He⁺ in a hard sphere with a tetrahedral field

In atomic units and without spin, H = ½p² − 2/r + 0.7(x²z − y²z) in the continuum ball r < 2, with ψ = 0 at its wall. Enclose E, the lowest level with L_z ≡ 1 mod 2 and odd parity in y. Levels are counted within that sector.

Bounds are rounded outwards (lower ones and floors down, upper ones up). Gaps come from the printed numbers.

Split off U = 0.7(x²z − y²z), which is at least −2.156 in the ball. The rest separates, and local energies bound its first levels:
level | orbital (m) | at least | with U = −2.156
1 | 2p (1) | 0.574 | −1.582
2 | 3d (1) | 2.485 | 0.329
3 | 4f (1) | 4.572 | 2.416

Try f = r(2 − r)Y(1, 1), where Y(ℓ, m) are normalized spherical harmonics with Condon–Shortley signs, taken real and going as sin mφ.
  (x²z − y²z)Y(1, 1) = r³[−(2√5/35)Y(2, 1) + (√210/105)Y(4, 3) + (√30/105)Y(4, 1)], and ⟨r³⟩ = 7/3.
With ⟨½p²⟩ = 21/8 and ⟨1/r⟩ = 7/8, E ≤ 2.625 − 1.75 ≤ 0.875, and the variance is 2.881. Temple's bound E ≥ ⟨H⟩ − variance/(ρ − ⟨H⟩) needs a floor ρ under level 2 but above ⟨H⟩, and 0.329 is too low.

To raise it, replace U by sU − 2.156(1 − s), so that every level rises with s. A floor ρ for one level then stays valid at larger s. There, each negative root of (H − ρ)v = μ(H − ρ)²v in a basis gives a floor ρ + 1/μ for one of the levels below (Lehmann). With 308 polynomials, and each s chosen beforehand from their Ritz values:
s | floor used | new floors, from level 1 | seconds, given the matrices
0.95 | 2.416 for level 3 | 0.444, 2.352 | 0.04
With ρ = 2.352 as the floor for level 2, the single function f gives E ≥ 0.8750 − 2.881/1.477 ≥ −1.1. Four orthogonal functions, each normalized, do better:
function | row of H | row of H² | coefficient
r(2 − r)Y(1, 1) | 0.8750, 1.2587, −0.2351, 0.2704 | 3.6462, 15.0566, −1.3741, 2.9876 | 50
r(2 − r)(r − 5/4)Y(1, 1) | 1.2587, 5.9250, −0.1821, 0.2693 | 15.0566, 72.2080, −2.7833, 5.7697 | −10
r²(2 − r)Y(2, 1) | −0.2351, −0.1821, 3.0000, 0 | −1.3741, −2.7833, 18.4508, −0.1851 | 1
r⁴(2 − r)Y(4, 3) | 0.2704, 0.2693, 0, 8.4500 | 2.9876, 5.7697, −0.1851, 127.3761 | −1
That mixture has ⟨H⟩ ≈ 1491.228/2602 ≈ 0.5731, ⟨H²⟩ ≈ 1160.7871/2602 ≈ 0.4461 and variance 0.118, so 0.506 ≤ E ≤ 0.574.

Lehmann's lower bound is Temple's for the best mixture. Here it and Ritz's upper bound use polynomials in r, x, y and z that vanish at the wall, and Δ ≈ 1.91 is the distance to level 2.
degree | functions | Lehmann from 2.352 | Ritz | gap/Δ | seconds, given the matrices
2 | 1 | −1.1 | 0.9 | 1.0 | 0.003
3 | 3 | 0.503 | 0.565 | 0.032 | 0.003
4 | 7 | 0.530 | 0.559 | 0.015 | 0.003
5 | 13 | 0.537 | 0.553 | 0.0084 | 0.004
6 | 22 | 0.55006 | 0.55047 | 2.1e-4 | 0.004
8 | 50 | 0.550389 | 0.550436 | 2.5e-5 | 0.006
10 | 95 | 0.55043256 | 0.55043269 | 6.8e-8 | 0.01
The first floor, 0.329, is below E itself.

The best function has ⟨x²z − y²z⟩ ≈ −0.0682 (f has 0), and its largest weights are 0.9907 on Y(1, 1), 0.0081 on Y(2, 1), 0.0010 on Y(4, 3), 1.5e-4 on Y(4, 1) and 2.3e-5 on Y(3, 3) (uncertified).

Scaling the applied field:
factor | steps in s | level 2's floor before | after | lower | upper
0.1 | 1 | 2.269 | 2.485 | 0.57387 | 0.57388
0.3 | 1 | 1.838 | 2.482 | 0.57199 | 0.57200
0.7 | 1 | 0.975 | 2.471 | 0.56255 | 0.56256
1 | 1 | 0.329 | 2.352 | 0.55043 | 0.55044
1.3 | 3 | −0.318 | 2.438 | 0.53387 | 0.53388